Classical Heisenberg spins on the compressed body-centred tetragonal lattice, with J₁, J₂ and J₃

The infinite compressed body-centred tetragonal lattice consists of the integer points (x, y, z) with all three coordinates even or all odd, with metric R² = 2x² + 2y² + z². Each site has a classical unit vector S in three dimensions, and H = Σ J Sᵢ·Sⱼ, counting each pair once, with couplings labelled by symmetry class.

class | R² | example | pairs per site
1 | 4 | (0,0,0) to (0,0,2) | 1
2 | 5 | (0,0,0) to (1,1,1) | 4
3 | 8 | (0,0,0) to (2,0,0) | 2

Bound the ground-state energy per site, E₀, for (J₁, J₂, J₃) = (2, 2, 1), (−3, 2, 2), (−4, 3, 1) and (10, 8, −1).

Decimal bounds are rounded outwards (lower ones down, upper ones up). Gaps come from the printed bounds.

The Luttinger–Tisza method relaxes |S| = 1 on every site to ⟨|S|²⟩ = 1 on average. The energy is then a quadratic form in Fourier modes, so E₀ ≥ min λ(k), where λ is Λ = ½ Σ J e^(ik·r), summed over the separations r. Here k·r = ux + vy + wz.
Λ = J₁ cos 2w + 4J₂ cos u cos v cos w + J₃(cos 2u + cos 2v)

Symmetric points of the zone give:
k₁ = (0°, 0°, 0°): J₁ + 4J₂ + 2J₃
k₂ = (180°, 0°, 0°): J₁ − 4J₂ + 2J₃
k₃ = (90°, 90°, 0°): J₁ − 2J₃
k₄ = (90°, 0°, 90°): −J₁
k₅ = (90°, 90°, 90°): −J₁ − 2J₃

For (2, 2, 1), in terms of each class's mean C = ⟨Sᵢ·Sⱼ⟩, the energy per site is E = 2C₁ + 8C₂ + 2C₃ ≥ −12. A squared sum of the spins a, b, c, … of a cluster is never negative, and averaging it over the cluster's symmetry images constrains these means. Brackets give the classes of its pairs. Elaborate squares can do better than simple ones, but are listed only where they match the best bound from λ.
On the tetrahedron a (1,1,−1), b (0,0,0), c (2,0,0), d (1,1,1) [ad in class 1; ab, ac, bd, cd in 2; bc in 3], ⟨|a + b + c + d|²⟩ = 4 + 2C₁ + 8C₂ + 2C₃, so L₁ = 2 + C₁ + 4C₂ + C₃ ≥ 0. So E + 4 = 2L₁ ≥ 0.
In floating point, λ = 12, −4, 0, −2, −4 at the symmetric points. The least found is −4, at k₂ and k₅.
Collinear spins at azimuth k·r on the site at r, with k = (180°, 0°, 0°), all at polar angle 90° (as whenever none is given), have C = (1, −1, 1) and E = −4. So E₀ = −4. Relative to the size of the upper bound, the gaps were 200% (bonds) and 0 (squares). The lower bound used only ⟨|S|²⟩ = 1, so it holds for every mode. The uniform mode has eigenvalue 12, so at magnetization M, E ≥ −4 + 16M², and a field h ≥ 32, which adds −hM, saturates the spins.

For (−3, 2, 2), E = −3C₁ + 8C₂ + 4C₃ ≥ −15.
On the tetrahedron a (0,0,0), b (2,0,0), c (1,−1,1), d (1,1,1) [ac, ad, bc, bd in 2; ab, cd in 3], ⟨|a + b + c + d|²⟩ = 4 + 8C₂ + 4C₃, so L₂ = 1 + 2C₂ + C₃ ≥ 0. So E + 7 = 4L₂ + 3(1 − C₁) ≥ 0.
Here λ = 9, −7, −7, 3, −1 at the symmetric points. The least found is −7, at k₂ and k₃.
Collinear spins with k = (180°, 0°, 0°) have C = (1, −1, 1) and E = −7. So E₀ = −7. The gaps were 114% (bonds) and 0 (squares).

For (−4, 3, 1), E = −4C₁ + 12C₂ + 2C₃ ≥ −18. Better, E + 14 = 2L₂ + 4(1 − C₁) + 8(1 + C₂) ≥ 0.
Here λ = 10, −14, −6, 4, 2 at the symmetric points. The least found is −14, at k₂.
Collinear spins with k = (180°, 0°, 0°) have C = (1, −1, 1) and E = −14. So E₀ = −14. The gaps were 29% (bonds) and 0 (squares).

For (10, 8, −1), E = 10C₁ + 32C₂ − 2C₃ ≥ −44.
On (0,0,0), (1,1,1), (0,0,2) [ac in 1; ab, bc in 2], L₃ = ⟨|a + b + c|²⟩ = 3 + 2C₁ + 4C₂ ≥ 0.
On the sites of L₃, ⟨|a + 2b + c|²⟩ = 6 + 2C₁ + 8C₂, so L₄ = 3 + C₁ + 4C₂ ≥ 0. So E + 26 = 2L₃ + 6L₄ + 2(1 − C₃) ≥ 0.
Here λ = 40, −24, 12, −10, −8 at the symmetric points. A numerical search suggests the line k = (180°, 0, q). Along it, with t = cos q, λ = 20t² − 32t − 12, which is least at t = 4/5, where it is −124/5. The least found is −124/5, at k = (180°, 0°, 36.9°). A grid of N steps along each reciprocal period misses at most B(2π/N)²/8, where B sums bounds on Λ's second derivatives in those phases. With B = 63, the grids N = 8, 64, 8192 (refined only where needed, in interval arithmetic) have the least λ = −24.6274, −24.7854, −124/5, and so prove E₀ ≥ −29.5, −24.862, −24.8001.
Coplanar spins with k = (180°, 0°, 36.9°) have C = (0.2789911, −0.7996847, 1) and E ≤ −24.7999. So −24.8001 ≤ E₀ ≤ −24.7999. The gaps were 77% (bonds), 4.8% (squares) and 0.00081% (Luttinger–Tisza, all from the grid and rounding).